A one-dimensional cluster A₂B₂ with contact forces

The real line holds two bosons A of mass 2 and two bosons B of mass 3. H = Σpᵢ²/2mᵢ + Σgᵢⱼδ(xᵢ − xⱼ) over six pairs (ħ = 1), where g(AA) = 1, g(AB) = −2 and g(BB) = −3. Is A₂B₂ stable, and where is the bottom E of its spectrum?

Decimal bounds, including those on the margin of stability, are rounded outwards (lower ones down, upper ones up). Percentages come from the printed bounds.

A pair of reduced mass μ has the cusp exp(−κ|x|), with κ = −μg: κ(AA) = −1 × 1 = −1, κ(AB) = 2 × 6/5 = 12/5 and κ(BB) = 3 × 3/2 = 9/2. So AB is bound at −½ × 12/5 × 2 = −12/5 and B₂ is bound at −½ × 9/2 × 3 = −27/4.

Hall–Post: the internal kinetic energy is the sum of the pairs' relative ones with weights (mᵢ + mⱼ)/10, and each weight divides that pair's energy. Dropping the AA repulsion leaves E ≥ −4 × (12/5)/(1/2) − (27/4)/(3/5) = −609/20 = −30.4500.

Barta: E is at least the least Hψ/ψ of any positive ψ. The product ψ of the six cusps cancels every δ, and decays in each gap at the rate a = Σκ of the pairs spanning it. With vᵢ = −∂ᵢ ln ψ/mᵢ, the four orderings up to reflection have
ordering | a | v | Hψ/ψ = −Σ½mv² | probability
AABB | 19/5, 48/5, 93/10 | −19/10, −29/10, 1/10, 31/10 | −361/100 − 841/100 − 3/200 − 2883/200 = −529/20 | 0.2626
ABAB | 19/5, 83/10, 93/10 | −19/10, −3/2, −1/2, 31/10 | −361/100 − 27/8 − 1/4 − 2883/200 = −433/20 | 0.3037
ABBA | 19/5, 83/10, 19/5 | −19/10, −3/2, 3/2, 19/10 | −361/100 − 27/8 − 27/8 − 361/100 = −1397/100 | 0.3717
BAAB | 93/10, 83/10, 93/10 | −31/10, 1/2, −1/2, 31/10 | −2883/200 − 1/4 − 1/4 − 2883/200 = −2933/100 | 0.0620
The least value, in BAAB, proves E ≥ −2933/100 = −29.3300. The probabilities go as 1/Πa, halved for ABBA and BAAB with no separate mirror image, and averaging with their unrounded values gives E ≤ −20.5326.

The v need not be a gradient. Squaring ∂ᵢ + mᵢvᵢ proves E ≥ −max Σ½mv² whenever the separation speeds of two neighbours, before and after their exchange, add up to at least −2g: −2 for AA, 4 for AB and 6 for BB. The optimum rounds to this, with v reversed and negated in mirror images.
ordering | v | Σ½mv²
AABB | −1.56, −2.56, −0.13, 2.87 | 21.3679
ABAB | −2.31, −1.45, 0.12, 2.92 | 21.29385
ABBA | −2.7, −1.5, 1.5, 2.7 | 21.33
BAAB | −2.64, 0.5, −0.5, 2.64 | 21.4088
In AABB, for instance, AA has 2 × (−1) = −2, AB has 2.43 + 1.57 = 4 with ABAB and BB has 2 × 3 = 6. Hence E ≥ −21.4088.

For an upper bound, let the rate in a gap depend freely on the two groups that it separates: a = 4.5 for A–AB₂, 8.9 for B–A₂B, 9.2 for A₂–B₂ and 8.8 for AB–AB.
ordering | probability | v | Σ½mv² | contacts Σga
AABB | 0.2991 | −2.25, −2.35, 0.1, 89/30 | 23.80 | 4.5 − 18.4 − 26.7 = −40.6
ABAB | 0.3127 | −2.25, −43/30, −0.05, 89/30 | 21.35 | −9 − 17.6 − 17.8 = −44.4
ABBA | 0.3092 | −2.25, −43/30, 43/30, 2.25 | 16.29 | −9 − 26.4 − 9 = −44.4
BAAB | 0.0790 | −89/30, 0.05, −0.05, 89/30 | 26.41 | −17.8 + 8.8 − 17.8 = −26.8
The unrounded entries give E ≤ −20.9547, and sums of 3, 8 and 24 such functions, with identical particles told apart and then symmetrized, give −21.0493, −21.0871 and −21.0985 (1.2 s).

Against E ≤ −21.0985, relative gaps are 44% for Hall–Post, 39% for Barta and 1.1% for the unrounded v, whose bound is −21.3389 (10 ms). Dropping the AA repulsion lowers that to −23.363. Uncertified, the optimum's multipliers (and the trial state) give probability 0.313 (0.317) to ABAB, 0.342 (0.317) to AABB and 0.253 (0.285) to ABBA, the trial state's three likeliest orderings, while ⟨δ⟩ is 1.70 (1.92) for AA, 3.50 (3.48) for AB and 5.46 (5.42) for BB.

The same bound on the fragments gives thresholds of at least −14.8098 for A + AB₂, −27/4 for A₂ + B₂, −24/5 for AB + AB and at least −4.1412 for B + A₂B. So A₂B₂ is stable, by at least 6.2887, or about 30% of |E|.